Raising a lower bound with T1 and T2 operators, a few at a time: 7 electrons in 5 orbitals of the aminoxyl radical with the three bonds at N each 40° out of plane

The aminoxyl radical (H₂NO, SMILES N[O]), with the three bonds at N each 40° out of plane. Its heavy atoms lie in the xy plane. Bond lengths in Å: N–O 1.28. We keep 7 electrons in 5 atom-centred combinations of ROHF/cc-pVDZ orbitals of the doublet, and freeze the other 10. They are 1 = sp(N→O), 2 = sp(O→N), 3 = sp(N), 4 = pz(O), 5 = p(O).

Let a_p and b_p remove an up and a down electron from orbital p, and E_pq = a_p†a_q + b_p†b_q. Then H = Σ h_pq E_pq + ½ Σ (pq|rs) (E_pq E_rs − δ_qr E_ps) is defined by these rounded integrals, with h_pq = h_qp and (pq|rs) = (qp|rs) = (rs|pq). Any others are set to zero. That can drop small repulsion integrals. With that and the rounding, this H is only a model of the active space. Energies are in millihartree.
h11 = −3788, h22 = −4521, h33 = −3366, h44 = −3942, h55 = −3899, h12 = −618, h13 = −282, h15 = 65, h23 = 35, h25 = 33, h35 = 103
(11|11) = 913, (11|22) = 579, (11|33) = 661, (11|44) = 443, (11|55) = 449, (22|22) = 1057, (22|33) = 387, (22|44) = 796, (22|55) = 778, (33|33) = 782, (33|44) = 323, (33|55) = 336, (44|44) = 802, (44|55) = 706, (55|55) = 768
(12|12) = 19, (13|13) = 66, (14|14) = 5, (15|15) = 4, (23|23) = 8, (24|24) = 73, (25|25) = 68, (35|35) = 3, (45|45) = 38
(11|12) = 31, (11|13) = 54, (11|15) = −12, (11|23) = 3, (11|25) = 2, (11|35) = −7, (22|12) = 29, (22|13) = 45, (22|15) = −10, (22|23) = −50, (22|25) = 5, (22|35) = 5, (33|12) = −8, (33|13) = 2, (33|23) = 26, (33|25) = −6, (33|35) = 2, (44|12) = 4, (44|13) = 34, (44|15) = −7, (44|23) = −37, (44|25) = 4, (44|35) = 9, (55|12) = 2, (55|13) = 28, (55|15) = −6, (55|23) = −35, (55|25) = 6, (55|35) = 10
(12|13) = 11, (12|15) = −2, (12|23) = −2, (12|35) = −2, (13|15) = −8, (13|23) = −10, (13|25) = −9, (13|35) = 3, (14|24) = 5, (23|25) = −3, (24|34) = −5, (25|35) = −5

E₀ is the lowest energy of this finite-basis H for 7 electrons with total spin 1/2. ⟨H⟩ is linear in the moments γ_pq = ⟨E_pq⟩ and Γ(pq|rs) = ⟨E_pq E_rs⟩ − δ_qr γ_ps, the spin-free one- and two-electron reduced density matrices (RDMs). As H is real, we can take the state to be real, with γ_pq = γ_qp and Γ(pq|rs) = Γ(rs|pq) = Γ(qp|sr). Minimizing ⟨H⟩ over all values of the moments that meet a chosen set of necessary conditions is a semidefinite program, and gives a lower bound (the variational 2-RDM method, or bootstrap).

Our operators are the excitations E_pq, the triplet excitations M_pq = √6 b_p†a_q, the singlet pairs S_pq = b_q a_p + b_p a_q, the triplet pairs T_pq = √6 a_q a_p, the hole pairs S† and T†, and c_p = √2 a_p and c†. The square roots only clear fractions. Averaging a state over all directions of its spin leaves γ and Γ unchanged, so we always do so, for trial states too. Then γ and Γ determine the averages of our operators' products, through ⟨a_p†a_q⟩ = γ_pq/2, ⟨a_p†b_r†b_s a_q⟩ = [2Γ(pq|rs) + Γ(ps|rq)]/6 and ⟨a_p†a_r†a_s a_q⟩ = [Γ(pq|rs) − Γ(ps|rq)]/6, and the same with a and b exchanged.

The N-representability conditions that we impose are:
- Sum rules, two for the number of electrons and one for the total spin: Σ γ_pp = 7, Σ_r Γ(pq|rr) = 6γ_pq and Σ Γ(pq|qp) = −12.
- The square O†O has ⟨O†O⟩ ≥ 0 for every real combination O of the operators in a chosen basis, so that their moment matrix ⟨A†B⟩ is positive semidefinite. It has a block for each type of operator, and the constant 1 counts as type E. Complete blocks give the P (S, T), Q (S†, T†) and G (E, M) conditions.

For a cubic operator O, the three-body terms cancel in the anticommutator {O†, O} = O†O + OO†, which we take as its square. So ⟨{O†, O}⟩ ≥ 0 is one more condition on the same moments (Erdahl). Cubic operators in the basis get blocks of their own, with entries ⟨{A†, B}⟩. The blocks Ec and Ma hold the products E_pq c_r (spin 1/2) and M_pq a_r (spin 3/2), and if complete they give the T2 condition. Sc and Ta hold S_pq c_r (spin 1/2) and T_pq a_r (spin 3/2), and give T1. Not all are independent, as S_pq c_r + S_qr c_p + S_rp c_q = 0. As in the T2′ condition, block Ec can also take linear operators L′ and L″, through ⟨(O + L′)†(O + L′) + (O + L″)(O + L″)†⟩ ≥ 0. We still write this as ⟨{O†, O}⟩, counting L′ and L″ among O's terms and marking them, as in c1′ and c1″.

This H is small enough to diagonalize, so we do that first. To make a trial state, we take the main kets of the exact lowest state, and optimize and round their amplitudes. This trial state, which we don't normalize, gives an upper bound. In its kets, pq creates the singlet pair a_p†b_q† + a_q†b_p†, pp creates a_p†b_p†, and a lone p creates a_p†.
ψ = 500|12 33 44 5⟩ + 476|22 33 44 5⟩ + 350|11 33 44 5⟩ + 163|12 44 55 3⟩ + 159|11 44 55 3⟩ + 119|22 44 55 3⟩ + 29|25 33 44 1⟩ − 24|11 22 44 5⟩ + 20|11 35 44 2⟩ − 15|11 22 33 5⟩ + 12|15 22 44 3⟩ + 10|22 33 44 1⟩ − 8|11 22 55 3⟩ − 7|11 22 44 3⟩ + 7|11 25 44 3⟩ − 7|22 44 55 1⟩ − 6|11 33 44 2⟩
Its energy is U ≈ −16750.471, and its correlation energy, counted from the determinant of its most occupied natural orbitals, is 27. The orbitals hold 0.90, 1.10, 1.90, 2.00 and 1.10 electrons. By the gap we mean U minus the lower bound, and by a gain or loss a rise or fall of the lower bound. We also use E₀ to judge our progress and decide when to stop.

We start with every linear and quadratic operator in the basis. The bound is then −16753.073.

At each step we look for single operators or small groups that would rule out the current minimizer, and shortlist them, mainly by cheap estimates that use ψ. We try each candidate by solving again, and keep the one that raises the bound most per operator. Those that we show or work through are picked afterwards: the winner, and a sample that favours large gains and violations. Choices are made before rounding, and ties or very near ties are broken arbitrarily. Gains, losses and computed bounds follow from the rounded gaps, so a very small gain or loss shows as zero. Moments, matrix entries, weights and other diagnostics are each rounded from unrounded values, so they can disagree in the last digits, or show as zero when small. Numbers are computed in floating point unless they are called proved. Proved bounds are rounded outwards, and the windows between them come from the printed numbers, as do percentages. By the minimizer we mean the optimal moments, taken near their analytic centre if they aren't unique.

The dual solution is a certificate: it writes ⟨H⟩ as the bound plus nonnegative terms, such as weighted squares. A term's slack is its value in ψ, so the slacks add up to the gap and show where the bound, or ψ, falls short. In a tight certificate, an operator's square can therefore have a large weight only if the operator nearly annihilates ψ. A certificate's split into squares isn't unique, so squares that we quote in different places can come from different splits.

Step 1. The gap is 2.602. We try 22 candidates, and show 10.
Slack in each block or other part of the certificate, leaving out any that rounds to zero: E 0.80, M 0.51, S 0.05, S† 0.66, T† 0.58.
Terms with most slack, taking at most one from each block: the square of E52 − 0.77 E31 − 0.64 E32 − 0.5 E51 + … with weight 101 has 0.5; the square of T12† − 0.1 T35† − 0.09 T23† + 0.07 T13† + … with weight 186 has 0.5; the square of S15† + 0.98 S23† − 0.8 S13† + 0.66 S25† + … with weight 60 has 0.38.
(a) The minimizer has Γ(12|21) = 0.572 (0.568 in ψ; coefficient 19 in ⟨H⟩, counting every term with this moment) and Γ(15|51) = −0.429 (−0.459 in ψ; coefficient 4 in ⟨H⟩). For A = M11a2 and B = M52a5,
⟨{A†, A}⟩ = 3γ11 − 3Γ(11|11) − Γ(11|22) − 2Γ(12|21) = 0.0029
⟨{A†, B}⟩ = Γ(11|55) + 2Γ(15|51) = 0.160, ⟨{B†, B}⟩ = 3γ55 − Γ(22|55) − 2Γ(25|52) − 3Γ(55|55) = 2.85
So O = A − 0.06B has ⟨{O†, O}⟩ = −0.0060, against 0.0055 in ψ.
Adding M11a2 and M52a5 gains 0.243, though neither helps alone.
(b) The minimizer has Γ(25|52) = −0.675 (−0.641 in ψ; coefficient 68 in ⟨H⟩). For A = E52c1 and B = E51c2,
⟨{A†, A}⟩ = 2γ55 + Γ(11|22) − Γ(11|55) + 2Γ(25|52) = 0.423
⟨{A†, B}⟩ = −γ55 + Γ(12|21) − Γ(15|51) − Γ(25|52) = 0.574, ⟨{B†, B}⟩ = 2γ55 + Γ(11|22) + 2Γ(15|51) − Γ(22|55) = 0.740
So O = A − 0.8B has ⟨{O†, O}⟩ = −0.022, against 0.011 in ψ.
Adding E51c2 and E52c1 gains 0.494, though neither helps alone.
Gains from other candidates: E51c2, E52c1 and E53c1 → 0.716; M11a2 and M21a2 → 0.015; M11a2, M21a2 and M51a5 → 0.176; M11a2, M21a2 and M52a5 → 0.245; M11a5 and M22a5 → 0.211; M21a2 and M51a5 → 0.152; S12c5 and S15c2 → 0.172; S12c5 and S25c1 → 0.172.
We keep E51c2 and E52c1. To see why E52c1 and E51c2 go together, note that E52c1|12 33 44 5⟩ = E51c2|12 33 44 5⟩ and E52c1|25 33 44 1⟩ = −2 E51c2|12 33 44 5⟩. In ψ, |12 33 44 5⟩ and |25 33 44 1⟩ have amplitudes 500 and 29, so they cancel in E52c1 − 0.88 E51c2. Its square averages to 0.011 in ψ, against 0.49 for E52c1 alone. The new certificate has E51c2 in the square of E52c1 − 0.78 E51c2, with weight 37, and its cross terms with E51c2 supply 58 of the coefficient 68 of Γ(25|52) in ⟨H⟩.

Step 2. The gap is 2.108. We try 51 candidates, and show 9.
(a) The minimizer has Γ(25|52) = −0.666 (−0.641 in ψ; coefficient 68 in ⟨H⟩). For A = E52c1, B = E51c2 and C = E53c2,
⟨{A†, A}⟩ = 2γ55 + Γ(11|22) − Γ(11|55) + 2Γ(25|52) = 0.4419
⟨{A†, B}⟩ = −γ55 + Γ(12|21) − Γ(15|51) − Γ(25|52) = 0.5666, ⟨{B†, B}⟩ = 2γ55 + Γ(11|22) + 2Γ(15|51) − Γ(22|55) = 0.7266
⟨{A†, C}⟩ = Γ(12|23) − Γ(15|53) = 0.015, ⟨{B†, C}⟩ = Γ(13|22) + 2Γ(15|53) = −0.075, ⟨{C†, C}⟩ = 2γ55 + Γ(22|33) − Γ(22|55) + 2Γ(35|53) = 1.12
So O = A − 0.8B − 0.07C has ⟨{O†, O}⟩ = −0.0046, against 0.011 in ψ.
Adding E53c2 gains 0.149.
(b) The minimizer has Γ(25|52) = −0.666 (−0.641 in ψ; coefficient 68 in ⟨H⟩). For A = E52c1, B = E51c2 and C = E53c1,
⟨{A†, A}⟩ = 2γ55 + Γ(11|22) − Γ(11|55) + 2Γ(25|52) = 0.4419
⟨{A†, B}⟩ = −γ55 + Γ(12|21) − Γ(15|51) − Γ(25|52) = 0.5666, ⟨{B†, B}⟩ = 2γ55 + Γ(11|22) + 2Γ(15|51) − Γ(22|55) = 0.727
⟨{A†, C}⟩ = Γ(11|23) + 2Γ(25|53) = 0.051, ⟨{B†, C}⟩ = Γ(12|31) − Γ(25|53) = −0.037, ⟨{C†, C}⟩ = 2γ55 + Γ(11|33) − Γ(11|55) + 2Γ(35|53) = 0.87
So O = A − 0.8B − 0.1C has ⟨{O†, O}⟩ = −0.0068, against 0.012 in ψ.
Adding E53c1 gains 0.222.
(c) The minimizer has Γ(15|51) = −0.436 (−0.459 in ψ; coefficient 4 in ⟨H⟩). For A = M11a5 and B = M22a5,
⟨{A†, A}⟩ = 3γ11 − 3Γ(11|11) − Γ(11|55) − 2Γ(15|51) = 1.581
⟨{A†, B}⟩ = −Γ(11|22) − 2Γ(12|21) = −1.7230, ⟨{B†, B}⟩ = 3γ22 − 3Γ(22|22) − Γ(22|55) − 2Γ(25|52) = 1.866
So O = A + 0.9B has ⟨{O†, O}⟩ = −0.0089, against 0.0073 in ψ.
Adding M11a5 and M22a5 gains 0.138, though neither helps alone.
Gains from other candidates: E21c1 → 0.050; E22c2 → 0.018; E23c1 → 0.011; E31c3 → 0.054; E33c2 → 0.023; c2′ → 0.090.
We keep E53c1, which takes two electrons from sp(N→O) and sp(N) and puts one into p(O).

Step 3. The gap is 1.886. We try 52 candidates, and show 10.
Slack by part: E 0.36, M 0.21, S 0.05, S† 0.40, T† 0.37, Ec 0.50.
Terms with most slack: the square of E52c1 − 0.79 E51c2 − 0.06 E53c1 with weight 49 has 0.50; the square of T12† + 0.07 T15† + 0.06 T25† − 0.04 T13† + … with weight 107 has 0.31; the square of E11 + 0.68 E21 − 0.52 E12 − 1.18 + … with weight 338 has 0.22.
(a) The minimizer has Γ(15|51) = −0.440 (−0.459 in ψ; coefficient 4 in ⟨H⟩). For A = M11a5 and B = M22a5,
⟨{A†, A}⟩ = 3γ11 − 3Γ(11|11) − Γ(11|55) − 2Γ(15|51) = 1.587
⟨{A†, B}⟩ = −Γ(11|22) − 2Γ(12|21) = −1.7230, ⟨{B†, B}⟩ = 3γ22 − 3Γ(22|22) − Γ(22|55) − 2Γ(25|52) = 1.859
So O = A + 0.9B has ⟨{O†, O}⟩ = −0.0086, against 0.0073 in ψ.
Adding M11a5 and M22a5 gains 0.136, though neither helps alone.
(b) The minimizer has Γ(15|51) = −0.440 (−0.459 in ψ; coefficient 4 in ⟨H⟩). For A = M11a5, B = M22a5, C = M11a2 and D = M31a5,
⟨{A†, A}⟩ = 3γ11 − 3Γ(11|11) − Γ(11|55) − 2Γ(15|51) = 1.587
⟨{A†, B}⟩ = −Γ(11|22) − 2Γ(12|21) = −1.7230, ⟨{B†, B}⟩ = 3γ22 − 3Γ(22|22) − Γ(22|55) − 2Γ(25|52) = 1.859
⟨{A†, C}⟩ = −Γ(11|25) − 2Γ(12|51) = −0.043, ⟨{B†, C}⟩ = Γ(11|25) + 2Γ(12|51) = 0.043, ⟨{C†, C}⟩ = 3γ11 − 3Γ(11|11) − Γ(11|22) − 2Γ(12|21) = 0.005
⟨{A†, D}⟩ = 3γ13 − 3Γ(11|13) − 2Γ(13|55) − Γ(15|53) = 0.00, ⟨{B†, D}⟩ = −2Γ(12|23) − Γ(13|22) = 0.05, ⟨{C†, D}⟩ = −Γ(12|53) − 2Γ(13|52) = 0.03, ⟨{D†, D}⟩ = 3γ33 − 2Γ(11|33) + Γ(11|55) − Γ(13|31) − Γ(15|51) − 2Γ(33|55) − Γ(35|53) = 1.61
So O = A + 0.9B + 0.4C − 0.03D has ⟨{O†, O}⟩ = −0.013, against 0.0056 in ψ.
Adding M11a2, M11a5, M22a5 and M31a5 gains 0.360.
Gains from other candidates: E11c2 → 0.012; E31c2, E32c1 and E33c2 → 0.181; E32c3 → 0.057; E44c2 → 0.037; E51c5 → 0.016; E55c2 → 0.026; M11a2, M11a5 and M22a5 → 0.203; M11a5, M22a5 and M44a5 → 0.152.
We keep M11a2, M11a5, M22a5 and M31a5. Note that M11a5|12 33 44 5⟩ = −M22a5|12 33 44 5⟩ and M11a5|25 33 44 1⟩ = M22a5|12 33 44 5⟩. In ψ, |12 33 44 5⟩ and |25 33 44 1⟩ have amplitudes 500 and 29, so they cancel in M11a5 + 0.94 M22a5. Its square averages to 0.004 in ψ, against 1.6 for M11a5 alone. The new certificate has M22a5 in the square of M11a5 + 0.92 M22a5 + 0.54 M11a2 − 0.04 M31a5, with weight 60.

Step 4. The gap is 1.526. We try 52 candidates, and show 7.
(a) The minimizer has Γ(25|52) = −0.653 (−0.641 in ψ; coefficient 68 in ⟨H⟩). For A = E52c1, B = E51c2 and C = c2′,
⟨{A†, A}⟩ = 2γ55 + Γ(11|22) − Γ(11|55) + 2Γ(25|52) = 0.4635
⟨{A†, B}⟩ = −γ55 + Γ(12|21) − Γ(15|51) − Γ(25|52) = 0.56619, ⟨{B†, B}⟩ = 2γ55 + Γ(11|22) + 2Γ(15|51) − Γ(22|55) = 0.6960
⟨A†C⟩ = Γ(12|25) = −0.0339, ⟨B†C⟩ = Γ(15|22) = 0.037, ⟨C†C⟩ = γ22 = 1.10
So O = A − 0.82B + 0.06C has ⟨{O†, O}⟩ = −0.00081, against 0.010 in ψ.
Adding c2′ gains 0.080.
(b) The minimizer has Γ(25|52) = −0.653 (−0.641 in ψ; coefficient 68 in ⟨H⟩). For A = E52c1, B = E51c2, C = c1′ and D = E53c1,
⟨{A†, A}⟩ = 2γ55 + Γ(11|22) − Γ(11|55) + 2Γ(25|52) = 0.4635
⟨{A†, B}⟩ = −γ55 + Γ(12|21) − Γ(15|51) − Γ(25|52) = 0.5662, ⟨{B†, B}⟩ = 2γ55 + Γ(11|22) + 2Γ(15|51) − Γ(22|55) = 0.6960
⟨A†C⟩ = Γ(11|25) = −0.030, ⟨B†C⟩ = Γ(12|51) = 0.038, ⟨C†C⟩ = γ11 = 0.90
⟨{A†, D}⟩ = Γ(11|23) + 2Γ(25|53) = 0.033, ⟨{B†, D}⟩ = Γ(12|31) − Γ(25|53) = −0.021, ⟨C†D⟩ = Γ(11|35) = −0.30, ⟨{D†, D}⟩ = 2γ55 + Γ(11|33) − Γ(11|55) + 2Γ(35|53) = 0.88
So O = A − 0.8B + 0.06C − 0.04D has ⟨{O†, O}⟩ = −0.0021, against 0.010 in ψ.
Adding c1′ gains 0.083.
Gains from other candidates: E13c2 → 0.014; E33c2 → 0.067; E33c2 and E52c3 → 0.149; M13a5 → 0.050; M23a5 → 0.040.
We keep c1′.

In tables, O combines the new operators, and perhaps some already in the basis, so that its square has a negative average at the minimizer.

Step 5. The gap is 1.443. We try 51 candidates, and show 8.
add | O | ⟨{O†, O}⟩ | in ψ | gain
E23c2 | E52c1 − 0.82 E51c2 − 0.04 E53c1 + 0.03 c1′ − 0.014 E23c2 | −0.00031 | 0.0077 | 0.018
E31c2, E32c1, E52c3 | E52c1 − 0.8 E51c2 + 0.46 E32c1 − 0.44 E31c2 + 0.07 c1′ − 0.02 E52c3 | −0.0037 | 0.011 | 0.123
E32c2 | E52c1 − 0.81 E51c2 − 0.04 E32c2 − 0.04 E53c1 + 0.03 c1′ | −0.00040 | 0.0077 | 0.019
E33c2, E53c2 | E52c1 − 0.8 E51c2 − 0.13 E53c1 + 0.07 E53c2 + 0.02 E33c2 | −0.0013 | 0.0095 | 0.055
E52c3 | E52c1 − 0.82 E51c2 − 0.06 E53c1 + 0.04 c1′ − 0.03 E52c3 | −0.00091 | 0.0083 | 0.040
M12a3 | M11a5 + 0.926 M22a5 + 0.4 M11a2 − 0.037 M31a5 + 0.01 M12a3 | −0.000079 | 0.0032 | 0.005
M13a5 | M11a5 + 0.93 M22a5 + 0.4 M11a2 − 0.03 M31a5 − 0.02 M13a5 | −0.00082 | 0.0025 | 0.047
M23a5 | M11a5 + 0.93 M22a5 + 0.4 M11a2 − 0.04 M31a5 + 0.02 M23a5 | −0.00069 | 0.0032 | 0.040
We keep M13a5, which takes two electrons from sp(N) and p(O) and puts one into sp(N→O).

Step 6. The gap is 1.396. We try 69 candidates, and show 8.
Slack by part: E 0.28, M 0.08, S 0.07, S† 0.22, T† 0.15, Ec 0.43, Ma 0.17.
add | O | ⟨{O†, O}⟩ | in ψ | gain
E23c1 | E52c1 − 0.82 E51c2 − 0.04 E53c1 + 0.03 c1′ − 0.02 E23c1 | −0.00034 | 0.0077 | 0.019
E31c2, E32c1 | E52c1 − 0.8 E51c2 + 0.46 E32c1 − 0.44 E31c2 + 0.06 c1′ | −0.0036 | 0.011 | 0.084
E32c1, E51c1, E52c2 | E52c1 − 0.7 E51c2 + 0.6 E51c1 − 0.6 E52c2 + 0.1 E32c1 | −0.0033 | 0.017 | 0.048
E32c2 | E52c1 − 0.81 E51c2 − 0.04 E32c2 − 0.04 E53c1 + 0.03 c1′ | −0.00037 | 0.0077 | 0.017
E33c2, E53c2 | E52c1 − 0.8 E51c2 − 0.13 E53c1 + 0.08 E53c2 + 0.02 E33c2 | −0.0013 | 0.010 | 0.058
E51c3 | E52c1 − 0.82 E51c2 − 0.05 E53c1 + 0.03 c1′ − 0.02 E51c3 | −0.00027 | 0.0078 | 0.015
E52c3 | E52c1 − 0.82 E51c2 − 0.06 E53c1 − 0.03 E52c3 + 0.03 c1′ | −0.00077 | 0.0081 | 0.034
M51a5 | M11a5 + 0.93 M22a5 + 0.3 M11a2 − 0.03 M31a5 − 0.02 M13a5 − 0.01 M51a5 | −0.00033 | 0.0026 | 0.017
We keep E31c2 and E32c1.

Step 7. The gap is 1.312. We try 51 candidates, and show 6.
Terms with most slack: the square of E52c1 − 0.82 E51c2 + 0.18 E32c1 − 0.16 E31c2 + … with weight 50 has 0.36; the square of E11 + 0.67 E21 − 0.53 E12 − 1.19 + … with weight 349 has 0.23; the square of M11a5 + 0.93 M22a5 + 0.39 M11a2 − 0.03 M31a5 + … with weight 63 has 0.16.
add | O | ⟨{O†, O}⟩ | in ψ | gain
E33c2, E53c2 | E52c1 − 0.8 E51c2 − 0.23 E53c1 + 0.15 E53c2 − 0.1 c1′ + 0.06 E33c2 | −0.0017 | 0.010 | 0.092
E51c1, E52c2 | E52c1 + 0.8 E51c1 − 0.75 E52c2 − 0.7 E51c2 + 0.5 E32c1 − 0.4 E31c2 | −0.0079 | 0.018 | 0.019
E52c3 | E52c1 − 0.82 E51c2 − 0.06 E53c1 + 0.04 c1′ − 0.03 E52c3 + 0.02 E32c1 | −0.00035 | 0.0079 | 0.032
M32a5 | M11a5 + 0.93 M22a5 + 0.5 M11a2 − 0.05 M31a5 − 0.03 M32a5 − 0.02 M13a5 | −0.00025 | 0.0024 | 0.012
M44a5 | M11a5 + 0.93 M22a5 + 0.4 M11a2 − 0.4 M44a5 − 0.03 M31a5 − 0.02 M13a5 | −0.00038 | 0.0025 | 0.017
M51a5 | M11a5 + 0.93 M22a5 + 0.35 M11a2 − 0.03 M31a5 − 0.02 M13a5 − 0.01 M51a5 | −0.00044 | 0.0026 | 0.020
We keep E33c2 and E53c2. The new certificate has E33c2 in the square of E52c1 − 0.82 E51c2 + 0.2 E32c1 + 0.03 E33c2 + …, with weight 51.

Step 8. The gap is 1.220. We try 69 candidates, and show 5.
add | O | ⟨{O†, O}⟩ | in ψ | gain
E51c1, E52c2 | E52c1 + 0.76 E51c1 − 0.74 E52c2 − 0.7 E51c2 + 0.53 E32c1 − 0.46 E31c2 | −0.0033 | 0.016 | 0.005
E51c1, E52c2, E52c3 | E52c1 − 0.76 E51c2 + 0.36 E51c1 − 0.32 E52c2 − 0.06 E53c1 − 0.03 E52c3 | −0.00060 | 0.012 | 0.040
E52c3 | (no short one found with round coefficients and a sizeable violation) | – | – | 0.034
M11a3, M12a5, M21a3 | M11a5 + 0.83 M22a5 − 0.393 M21a3 − 0.28 M11a3 − 0.123 M12a5 − 0.027 M31a5 | −0.00014 | 0.0052 | 0.007
M23a5 | M11a5 + 0.93 M22a5 + 0.4 M11a2 − 0.11 M13a5 − 0.1 M23a5 − 0.03 M31a5 | −0.00048 | 0.0019 | 0.026
We keep E52c3, which takes two electrons from sp(O→N) and sp(N) and puts one into p(O).

Step 9. The gap is 1.186. We try 69 candidates, and show 7.
add | O | ⟨{O†, O}⟩ | in ψ | gain
E22c1 | (no short one found with round coefficients and a sizeable violation) | – | – | 0.031
E32c2, E51c1 | E52c1 − 0.7 E32c2 − 0.64 E51c2 − 0.5 E31c2 + 0.2 E51c1 + 0.04 c1′ | −0.0021 | 0.010 | 0.008
E32c2, E51c1, E52c2 | E52c1 − 0.7 E32c2 + 0.6 E51c1 − 0.6 E51c2 − 0.46 E31c2 − 0.4 E52c2 | −0.0033 | 0.014 | 0.009
E51c1, E52c2 | E52c1 + 0.8 E51c1 − 0.8 E52c2 − 0.7 E51c2 + 0.6 E32c1 − 0.5 E31c2 | −0.0039 | 0.018 | 0.006
M23a5 | M11a5 + 0.93 M22a5 + 0.4 M11a2 − 0.11 M13a5 − 0.1 M23a5 − 0.03 M31a5 | −0.00053 | 0.0019 | 0.028
M23a5, M51a5 | M11a5 + 0.93 M22a5 + 0.36 M11a2 − 0.026 M31a5 + 0.015 M23a5 − 0.01 M51a5 | −0.00010 | 0.0026 | 0.043
M32a5 | M11a5 + 0.93 M22a5 + 0.5 M11a2 − 0.05 M31a5 − 0.03 M32a5 − 0.02 M13a5 | −0.00040 | 0.0024 | 0.019
We keep E22c1, which takes two electrons from sp(N→O) and sp(O→N) and puts one into sp(O→N).

Step 10. The gap is 1.155. We try 69 candidates, and show 6.
add | O | ⟨{O†, O}⟩ | in ψ | gain
E51c1, E52c2 | E52c1 + 0.76 E51c1 − 0.75 E52c2 − 0.68 E51c2 + 0.6 E32c1 − 0.52 E31c2 | −0.0017 | 0.016 | 0.004
M11a3, M31a2, M32a5 | M31a2 − 0.52 M11a5 − 0.47 M22a5 + 0.055 M31a5 + 0.05 M11a3 + 0.05 M32a5 | −0.00026 | 0.0044 | 0.029
M23a5 | M11a5 + 0.93 M22a5 + 0.3 M11a2 − 0.11 M13a5 − 0.1 M23a5 − 0.03 M31a5 | −0.00052 | 0.0020 | 0.031
M23a5, M32a5 | M11a5 + 0.93 M22a5 + 0.5 M11a2 − 0.05 M31a5 − 0.03 M32a5 + 0.014 M23a5 | −0.00019 | 0.0025 | 0.055
M31a2, M32a5 | M11a5 + 0.93 M22a5 + 0.5 M11a2 − 0.2 M31a2 − 0.06 M31a5 − 0.04 M32a5 | −0.00014 | 0.0028 | 0.026
M51a5 | M11a5 + 0.93 M22a5 + 0.32 M11a2 − 0.025 M31a5 − 0.02 M13a5 − 0.01 M51a5 | −0.00027 | 0.0024 | 0.015
We keep M23a5, which takes two electrons from sp(N) and p(O) and puts one into sp(O→N).

Step 11. The gap is 1.124. We try 69 candidates, and show 5.
Gains from some candidates: E22c2 → 0.008; E32c2, E51c1 and E52c2 → 0.009; E32c2 and E52c2 → 0.007; M32a5 → 0.024; M32a5 and M52a5 → 0.034.
A larger group can help where its members can't. So when progress is slow, we may also add many of a block's operators at once, and repeatedly drop those that the certificate needs least. Of the groups along the way that are small enough for one step (never over 14) and keep over 15% of the gain that the pruning starts with, we take the one that gains most per operator. Blocks that are hardly violated or lack fewer than four operators are left out. A dash means that the operators added gain too little to be worth pruning, or that pruning left no such group. In block Ec the pruning starts from only 64 of the missing operators.
block | lowest eigenvalue if complete | missing operators | gain from all | group left by pruning | its gain | per operator
Ec | −0.0074 | 125 | 1.037 | – | – | –
Ma | −0.0035 | 44 | 0.279 | M31a3, M32a5, M52a3 | 0.048 | 0.016
Sc | −0.0084 | 50 | 0.250 | S11c2, S22c1, S22c3, S25c1, S33c1, S35c1, S44c1, S55c1 | 0.182 | 0.023
We keep M32a5, which takes two electrons from sp(O→N) and p(O) and puts one into sp(N).

Step 12. The gap is 1.100. We try 69 candidates, and show 5.
add | O | ⟨{O†, O}⟩ | in ψ | gain
E51c1, E52c2 | E52c1 + 0.8 E51c1 − 0.8 E52c2 − 0.7 E51c2 + 0.6 E32c1 − 0.5 E31c2 | −0.0055 | 0.018 | 0.008
M11a3, M31a2, M31a3 | M31a2 + 0.05 M11a3 + 0.05 M31a5 − 0.04 M31a3 + 0.04 M32a5 − 0.02 M11a5 | −0.00018 | 0.0036 | 0.011
S11c2, S12c3, S22c1, S33c1, S44c1 | S11c2 + 0.8 S22c1 + 0.06 S33c1 + 0.05 S44c1 + 0.03 S12c3 | −0.010 | 0.0024 | 0.115
S11c2, S12c3, S22c1, S33c2, S55c1 | S11c2 + S22c1 + 0.06 S33c2 + 0.06 S55c1 + 0.04 S12c3 | −0.0027 | 0.0059 | 0.005
S11c2, S13c2, S22c1, S33c1, S44c1 | S11c2 + 0.8 S22c1 − 0.1 S13c2 + 0.06 S33c1 + 0.05 S44c1 | −0.0094 | 0.0028 | 0.118
We keep S11c2, S13c2, S22c1, S33c1 and S44c1. The new certificate has S44c1 in the square of S11c2 + 0.66 S22c1 − 0.07 S13c2 + 0.04 S44c1 + …, with weight 21.

Steps 13 and 14, showing only what we keep:
step | gap | add | O | ⟨{O†, O}⟩ | in ψ | gain
13 | 0.982 | S55c1 | S11c2 + 0.7 S22c1 − 0.07 S13c2 + 0.07 S55c1 + 0.06 S33c1 + 0.05 S44c1 | −0.0021 | 0.0025 | 0.035
14 | 0.947 | S35c1 | S11c2 + 0.9 S22c1 + 0.4 S55c1 + 0.3 S35c1 + 0.12 S33c1 + 0.05 S44c1 | −0.0016 | 0.0079 | 0.027

At step 5 we also tried adding many operators at once and pruning them, but got no better small group. With 24 operators added, the bound is −16751.391 and the gap is 0.920. We stop here to keep the program small.

Gains from completing one block: Ec → 0.833; Ma → 0.341; Sc → 0.076; Ta → 0.000.
Completing every cubic block would leave a gap of 0.087.

To see which of the first 13 choices still matter, we take each out of the final basis in turn:
operators | gain when added | loss if removed now
E51c2, E52c1 | 0.494 | 1.047
E53c1 | 0.222 | 0.173
M11a2, M11a5, M22a5, M31a5 | 0.360 | 0.478
c1′ | 0.083 | 0.037
M13a5 | 0.047 | 0.042
E31c2, E32c1 | 0.084 | 0.111
E33c2, E53c2 | 0.092 | 0.103
E52c3 | 0.034 | 0.032
E22c1 | 0.031 | 0.022
M23a5 | 0.031 | 0.029
M32a5 | 0.024 | 0.026
S11c2, S13c2, S22c1, S33c1, S44c1 | 0.118 | 0.180
S55c1 | 0.035 | 0.049

A cheaper search takes the candidate with the highest score per operator at each step, without trying the others. Let −v be the lowest eigenvalue that the candidate's block would have at the minimizer, and s the average in ψ of that eigenvector's square. To offset the factors √6, we divide the violations in blocks Ma and Ta by 1.5 before comparing them. From the same start, each score picks up to 13 operators, and stops sooner if it finds no candidate that fits. These are its picks, and the gap after each:
By the violation v: E51c2 and E52c1 → 2.108; E53c1 → 1.886; M11a5 and M22a5 → 1.750; E32c3 → 1.643; E31c2, E32c1 and E53c2 → 1.427; E51c1 and E52c2 → 1.411; M31a5 → 1.343; M11a2 → 1.247.
By the relative violation v/(v + s): M11a5 and M22a5 → 2.391; E51c2 and E52c1 → 1.970; E53c1 → 1.750; M11a2 → 1.683; M31a5 → 1.526; E32c3 → 1.444; E53c2 → 1.365; M13a5 → 1.320; E31c2 and E32c1 → 1.213; M23a5 → 1.196.
By their product v²/(v + s): E51c2 and E52c1 → 2.108; E53c1 → 1.886; M11a5 and M22a5 → 1.750; E31c2, E32c1, E33c2 and E53c2 → 1.452; E51c1 and E52c2 → 1.440; M11a2 and M31a5 → 1.271.
The search above left 1.220 after 13 operators.

The sum-of-squares certificate for the conditions that we chose, rounded to rational numbers and verified in exact arithmetic, proves E₀ ≥ −16751.391. These are some of its main squares:
weight | operator | slack
319 | E11 + 0.7 E21 − 0.56 E12 − 1.09 + … | 0.23
108 | S12† + 0.68 S22† + 0.52 S11† + 0.12 S44† + … | 0.02
58 | T23† + 0.66 T15† − 0.58 T12† − 0.55 T13† + … | 0.005
17 | M21 − 0.77 M22 − 0.77 M12 + 0.71 M11 + … | 0.03
54 | M11a5 + 0.93 M22a5 + 0.6 M11a2 − 0.1 M13a5 + … | 0.10
46 | E52c1 − 0.83 E51c2 + 0.23 E32c1 − 0.22 E31c2 + … | 0.26
The operator S12† + 0.9 S11† puts an electron into the bonding combination of sp(O→N) and sp(N→O), φ2 + 0.9φ1 (where φ_p is orbital p), which already holds 1.98 electrons. So its square averages to only 0.028 in ψ, against 1.1 for S12† alone.
The operator T15† − 3 T13† puts an electron into the combination of orbitals φ5 − 3φ3, which already holds 1.99 electrons. So its square averages to only 0.051 in ψ, against 1.5 for T15† alone.
The operator M21 + 0.9 M11 puts an electron into the bonding combination of sp(O→N) and sp(N→O), φ2 + 0.9φ1, which already holds 1.98 electrons. So its square averages to only 0.059 in ψ, against 1.0 for M21 alone.

With the trial state, we have proved −16751.391 ≤ E₀ ≤ −16750.470, a window of 0.921, or 3.4% of ψ's correlation energy. Our earlier diagonalization gave E₀ ≈ −16750.525, so the lower bound is off by 0.866 and the upper by 0.055.